Density-matrix conditions for sesquifulvalene in the extended Hubbard model

The molecule is C₁₂H₁₀, with the SMILES C1=CC=CC(=C2C=CC=C2)C=C1. Its 12 carbons, numbered in that order, have one π orbital each, and the 13 bonds are 1–2–…–10, 11–12, 1–12, 5–11 and 6–10. The Hamiltonian is H = −t Σ hᵢⱼ + U Σ nᵢ↑nᵢ↓ + V Σ (nᵢ − 1)(nⱼ − 1), where hᵢⱼ = Σσ (c†ᵢσ cⱼσ + h.c.) hops along a bond. Here t = 1, U = 8 and V = 1 on the bonds, so energies are in units of t.

We bound E₀, the lowest energy of this finite lattice model with 12 π electrons and any spin, by minimizing ⟨H⟩ under conditions that every two-electron density matrix obeys. The dual solutions are verified in interval arithmetic.

Bounds are rounded outwards (lower ones down, upper ones up, after a tiny safety margin that can shift even round values). Gaps, gains and their percentages come from the printed numbers.

The Hückel levels are −2.284, −1.893, −1.354, −1.247, −0.618, −0.570, 0.445, 0.473, 1.465, 1.618, 1.802 and 2.162, so 12 free electrons close a shell below a gap of 1.015. The best determinant found, which breaks spin symmetry with |n↑ − n↓| up to 0.96, gives E₀ ≤ −3.106 and a Lanczos vector of spin 0 over 853,776 determinants gives E₀ ≤ −4.468, a correlation energy of 1.362.

Averaged over spin rotations and the four permutations of the atoms that preserve H, the one- and two-electron density matrices have 1779 distinct entries, which fix ⟨H⟩ and are tied by ⟨Σnᵢ⟩ = 12 and ⟨c†c(Σnᵢ − 12)⟩ = 0. Condition D asks for ⟨A†A⟩ ≥ 0 for every combination A of products cc, which gives blocks of 78 singlet and 66 triplet pairs. Alone, it lets all 66 electron pairs take the ground state of two electrons with the one-body terms divided by 11, after the products of charges are expanded. That energy is at least −0.7805 for a singlet and −0.7789 for a triplet, so E₀ ≥ 13 + 66×(−0.7805) = −38.5130. This puts 7.91 electrons in one orbital.

Q does the same for c†c†, and G for c†c less a constant, with 144 charge and 144 spin operators. T1 and T2 ask for ⟨A†A + AA†⟩ ≥ 0 with A made of ccc or of c†cc, in which three-electron terms cancel. Here their terms lie on at most two atoms or on one of the 16 connected triples. Symmetry splits the blocks further.

conditions | largest block | seconds | E₀ ≥ | gap/correlation energy
DQ | 37 | 2.2 | −13.001 | 627%
DG | 62 | 11 | −5.487 | 75%
DQG | 62 | 11 | −5.357 | 65%
DQG + T1 | 71 | 14 | −5.157 | 51%
DQG + T2 terms within a bond | 62 | 11 | −5.341 | 64%
DQG + T2 terms on any two atoms | 172 | 19 | −4.910 | 32%
DQG + T1 + T2 | 220 | 30 | −4.806 | 25%

The optima found violate the missing conditions by these lowest eigenvalues, for A with a unit vector of coefficients over distinct products of spin orbitals.

optimum | Q (singlet, triplet) | G (charge, spin) | T1 (spin ½, 3/2) | T2 (spin ½, 3/2)
D | −4.6, −4.6 | −25, −40 | −3.8, −1.9 | −16, −15
DQ | imposed | −1.4, −1.4 | −0.50, −0.35 | −1.4, −1.4
DG | −0.12, −0.029 | imposed | −0.060, −0.021 | −0.081, −0.076
DQG | imposed | imposed | −0.016, −0.048 | −0.064, −0.082
DQG + T1 | imposed | imposed | imposed | −0.053, −0.077

A most violated T2 operator at the DQG optimum has 0%, 70% and 30% of its weight on one, two and three atoms. Of the 0.551 that T1 and T2 gain together, T1 alone brings 36% and T2 within bonds 3%. Taking one block out of DQG lowers its unrounded bound by 7.643 for G's charge block, 0.493 for G's spin block, 0.117 for Q's singlets and 0.114 for D's singlets, and by under 0.001 for D's triplets or Q's triplets. Some of the uncertified optimal moments compare with the symmetry-averaged trial state's as follows.

moment | DQ | DQG | all five | trial state
⟨n₁⟩ | 1.000 | 0.999 | 1.000 | 1.000
⟨n₃⟩ | 1.000 | 0.998 | 0.999 | 1.000
⟨n₄⟩ | 1.000 | 0.998 | 0.999 | 0.999
⟨n₅⟩ | 1.000 | 0.997 | 0.999 | 1.000
⟨n₆⟩ | 1.000 | 1.003 | 1.001 | 0.997
⟨n₁↑n₁↓⟩ | 0.000 | 0.043 | 0.047 | 0.044
⟨n₃↑n₃↓⟩ | 0.000 | 0.044 | 0.047 | 0.044
⟨n₄↑n₄↓⟩ | 0.000 | 0.043 | 0.047 | 0.044
⟨n₅↑n₅↓⟩ | 0.000 | 0.054 | 0.061 | 0.056
⟨n₆↑n₆↓⟩ | 0.000 | 0.055 | 0.060 | 0.052
⟨h₁₂⟩ | 0.000 | 0.745 | 0.749 | 0.877
⟨h₁,₁₂⟩ | 0.000 | 0.719 | 0.668 | 0.462
⟨h₃₄⟩ | 0.000 | 0.758 | 0.761 | 0.878
⟨h₄₅⟩ | 0.000 | 0.680 | 0.657 | 0.457
⟨h₅₆⟩ | 0.000 | 0.637 | 0.655 | 0.814
⟨S₁·S₂⟩ | 0.000 | −0.455 | −0.429 | −0.571
⟨S₁·S₁₂⟩ | 0.000 | −0.427 | −0.355 | −0.186
⟨S₃·S₄⟩ | 0.000 | −0.459 | −0.435 | −0.570
⟨S₄·S₅⟩ | 0.000 | −0.377 | −0.328 | −0.176
natural occupation 5 | 1.000 | 1.285 | 1.266 | 1.418
natural occupation 6 | 1.000 | 1.265 | 1.244 | 1.275
natural occupation 7 | 1.000 | 0.763 | 0.769 | 0.710
natural occupation 8 | 1.000 | 0.744 | 0.761 | 0.653

As the electron number N varies, the first three rungs give these lower bounds.

N | best determinant | trial spin | E₀ ≤ | DQ | DG | DQG | last gap/correlation energy
10 | −5.595 | 1 | −7.647 | −13.096 | −9.494 | −9.300 | 81%
11 | −4.552 | 1/2 | −6.284 | −13.107 | −8.239 | −8.009 | 100%
12 | −3.106 | 0 | −4.468 | −13.001 | −5.487 | −5.357 | 65%
13 | 3.424 | 1/2 | 1.635 | −5.114 | −1.092 | −0.069 | 95%
14 | 10.363 | 1 | 8.223 | 2.877 | 4.263 | 6.556 | 78%